Diffusion coefficient of a generalized exclusion process with up to 2 particles a site

Each site of an infinite chain holds 0 to 2 particles. Strings of adjacent sites change at these rates:
10 ⇌ 01: 1 both ways
11 ⇌ 02: 1 both ways
20 ⇌ 11: 1 both ways
21 ⇌ 12: 1 both ways
In equilibrium the sites are independent, and 0, 1, 2 have probabilities 4/7, 2/7, 1/7. Particles are conserved, so there is no gap: if nothing else is conserved, hydrodynamics predicts that a wave of small wave number k relaxes at the rate Dk². Bound the Green–Kubo coefficient D.

Bounds are rounded outwards (lower ones down, upper ones up). Percentages come from the printed bounds, and the one after “at least” is rounded down.

The density is 4/7, and the particle number's variance per site is χ = 26/49. By the Varadhan–Spohn formula, Dχ is the infimum of ΣPc(d + δG)². The sum is over the forward moves, of probability P, rate c and particle displacement d, and δG is the change in any weighted count G of local patterns. G = 0 gives Dχ ≤ (8/49) + (4/49) + (4/49) + (2/49) = 18/49, so D ≤ 9/13.

Upper bounds. Let N count a pattern, with * for any site. Scaling one count optimally removes b²/A, where b = ΣPc·d·δG and A = ΣPc·δG². For G = N(12) − N(21), the flux Pc splits by (d, δG) as (1, −1): 144/2401, (1, 0): 522/2401, (1, 1): 176/2401, (1, 2): 40/2401. The distinct gains from a pattern of up to 3 sites that contains no 0, alone or less its mirror image:
G | b | A | D ≤
N(12) | 8/343 | 216/2401 | 0.6810
N(112) | 16/2401 | 0.05018 | 0.6907
N(122) | 8/2401 | 0.01612 | 0.6911
N(12) − N(21) | 16/343 | 480/2401 | 0.6718
N(112) − N(211) | 32/2401 | 0.08677 | 0.6885
N(122) − N(221) | 16/2401 | 0.02693 | 0.6892
Together, N(12) − N(21), N(1*2) − N(2*1) and N(112) − N(211) have A = [[480/2401,−80/2401,960/16807], [−80/2401,576/2401,0.07806], [960/16807,0.07806,0.08677]] and b = (16/343, 0, 32/2401). The weights −A⁻¹b = (−0.266, −0.0620, 0.0770) remove b·A⁻¹b, and give D ≤ 0.6709.

Lower bounds. Take other reversible rates a, of either sign, on the same moves, such that forward minus backward rates in a window equal h(window less its last site) − h(window less its first). Then ΣPa·δG = 0 for every G, and Cauchy–Schwarz gives Dχ ≥ (ΣPad)²/Σ(Pa²/c).
With each rule padded to 2 sites, take a = 3 for 10→01, 4 for 11→02, 4 for 20→11, 1 for 21→12. Then h = 3[1] + 4[2], where brackets test a pattern. So Dχ ≥ (58/49)²/(202/49), and D ≥ 0.6405.
With each rule padded to 4 sites, take a = 11 for 0100→0010, 11 for 0101→0011, 9 for 0102→0012, 11 for 1100→1010, 11 for 1101→1011, 9 for 1102→1012, 9 for 2100→2010, 9 for 2101→2011, 7 for 2102→2012, 12 for 0110→0020, 14 for 0111→0021, 15 for 0112→0022, 10 for 1110→1020, 12 for 1111→1021, 13 for 1112→1022, 9 for 2110→2020, 11 for 2111→2021, 12 for 2112→2022, 12 for 0200→0110, 10 for 0201→0111, 9 for 0202→0112, 14 for 1200→1110, 12 for 1201→1111, 11 for 1202→1112, 15 for 2200→2110, 13 for 2201→2111, 12 for 2202→2112, 5 for 0210→0120, 9 for 0211→0121, 6 for 0212→0122, 9 for 1210→1120, 13 for 1211→1121, 10 for 1212→1122, 6 for 2210→2120, 10 for 2211→2121, 7 for 2212→2122. Then h = 11[*1*] − 2[*12] + 12[*2*] + 2[*21] + 3[*22] + 2[1*2] − 4[111] − 6[112] + 2[12*] + 2[121] − 4[122] + 2[2*1] + 3[2*2] − 2[21*] − 6[211] − 2[212] + 3[22*] − 4[221] − 6[222]. So Dχ ≥ (1362/343)²/(106802/2401), and D ≥ 0.6680.

Optimizing over all patterns, or all such rates, within a window:
sites | independent choices of a | D ≥ | D ≤ | seconds
2 | 2 | 0.6410 | 0.6718 | <0.01
3 | 2 | 0.6410 | 0.67089 | 0.2
4 | 8 | 0.6684 | 0.67077 | 0.09
5 | 16 | 0.6689 | 0.67075 | 0.9
6 | 54 | 0.67047 | – | 0.6

So 0.67047 ≤ D ≤ 0.67075, a width of 0.042% of the upper bound. The uncorrelated estimate G = 0 is too high by at least 3.2%. With the same rates at other densities (a on 5 sites, G on 4):
density | bound from G = 0 | D ≥ | D ≤
20/343 | 0.9094 | 0.9079 | 0.9081
8/43 | 0.8033 | 0.7958 | 0.7963
24/19 | 0.6757 | 0.6484 | 0.6508
180/103 | 0.7708 | 0.7598 | 0.7606